Testing a local energy with a kink for a quartic potential on the line

(a) A particle on the line has H = −d²/dx² + V with V = x⁴ (ħ²/2m = 1). E₀ is its lowest energy. It is claimed that ξ = exp(|x|/4 − 5x²/8 − |x|³/12) has Hξ/ξ ≥ C = 37/32 for x ≠ 0, and hence that E₀ ≥ C. Check the argument and its conclusion.
(b) As in (a), with V = 9x⁴, ξ = exp(|x|/4 − 7x²/6 − |x|³/3) and C = 109/48.

Bounds are rounded outwards (lower ones down, upper ones up). Gaps and percentages come from the rounded numbers as printed.

(a) The ground state has no node, so work among even states. By symmetry all formulas are written for x > 0.

With W = −ξ′/ξ = x²/4 + 5x/4 − 1/4 and U = V + W′ − W²,
  W′ = x/2 + 5/4 and W² = x⁴/16 + 5x³/8 + 23x²/16 − 5x/8 + 1/16
  U = 15x⁴/16 − 5x³/8 − 23x²/16 + 9x/8 + 19/16
  U − 37/32 = 15x⁴/16 − 5x³/8 − 23x²/16 + 9x/8 + 1/32 = x(x − 1)²(15x/16 + 5/4) + (1/8)(x − 1/2)² ≥ 0
so the premise is right. But W jumps from 1/4 to −1/4 at the origin, which adds −(1/2)δ(x) to U. The argument proves only H + (1/2)δ(x) ≥ 37/32.

The state ψ = e^(−ax²/2) has ⟨xⁿ⁺²⟩/⟨xⁿ⟩ = (n + 1)/(2a), and kinetic energy a/2. So ⟨H⟩ = a/2 + 3/(4a²), which has a minimum near a = 1.44, and a = 3/2 gives E₀ ≤ 3/4 + 1/3 = 13/12 < 1.084. That is less than C, so the conclusion is false.

A valid lower bound. For real W(x), integrating ‖ψ′ + Wψ‖² by parts gives H = A†A + U, with A = d/dx + W and U = V + W′ − W² (W(0) = 0 leaves no boundary term). As A†A ≥ 0, E₀ ≥ inf U, and a number lies under U if the difference can be written with no negative term. With W = bx² + ax, U = (1 − b²)x⁴ − 2abx³ − a²x² + 2bx + a, and inf U is largest near a = 0.945 and b = 0.353. For W = 3x²/8 + 15x/16,
  W′ = 3x/4 + 15/16 and W² = 9x⁴/64 + 45x³/64 + 225x²/256
  U = 55x⁴/64 − 45x³/64 − 225x²/256 + 3x/4 + 15/16
  U − 15/16 = 55x⁴/64 − 45x³/64 − 225x²/256 + 3x/4 = (55/64)x²(x − 1)² + (65/64)x(x − 89/104)² + 331x/53248 ≥ 0
so E₀ ≥ 15/16 > 0.937.

So 0.937 ≤ E₀ ≤ 1.084, a gap of 14% of the zero-point energy. Numerically (uncertified) E₀ ≈ 1.0604. On the same scale the lower bound misses it by 12%, and the upper by 2.2%. C ≈ 1.1563 lies above the numerical E₀ by 9.0% of that scale.

(b) With W = −ξ′/ξ = x² + 7x/3 − 1/4 and U = V + W′ − W²,
  W′ = 2x + 7/3 and W² = x⁴ + 14x³/3 + 89x²/18 − 7x/6 + 1/16
  U = 8x⁴ − 14x³/3 − 89x²/18 + 19x/6 + 109/48
  U − 109/48 = 8x⁴ − 14x³/3 − 89x²/18 + 19x/6 = 8x²(x − 2/3)² + 6x(x − 17/24)² + 5x/32 ≥ 0
so the premise is right. But W jumps from 1/4 to −1/4 at the origin, which adds −(1/2)δ(x) to U. The argument proves only H + (1/2)δ(x) ≥ 109/48.

The state ψ = e^(−ax²/2) has ⟨xⁿ⁺²⟩/⟨xⁿ⟩ = (n + 1)/(2a), and kinetic energy a/2. So ⟨H⟩ = a/2 + 27/(4a²), which has a minimum near a = 3.00, and a = 3 gives E₀ ≤ 3/2 + 3/4 = 9/4 = 2.25. That is less than C, so the conclusion is false.

A valid lower bound. With W = bx² + ax, U = (9 − b²)x⁴ − 2abx³ − a²x² + 2bx + a, and inf U is largest near a = 1.97 and b = 1.06. For W = x² + 2x,
  W′ = 2x + 2 and W² = x⁴ + 4x³ + 4x²
  U = 8x⁴ − 4x³ − 4x² + 2x + 2
  U − 23/12 = 8x⁴ − 4x³ − 4x² + 2x + 1/12 = x(x − 5/8)²(8x + 6) + (3/8)(x − 11/24)² + 7/1536 ≥ 0
so E₀ ≥ 23/12 > 1.916.

So 1.916 ≤ E₀ ≤ 2.250, a gap of 15% of the zero-point energy. Numerically (uncertified) E₀ ≈ 2.2056. On the same scale the lower bound misses it by 13%, and the upper by 2.0%. C ≈ 2.2708 lies above the numerical E₀ by 3.0% of that scale.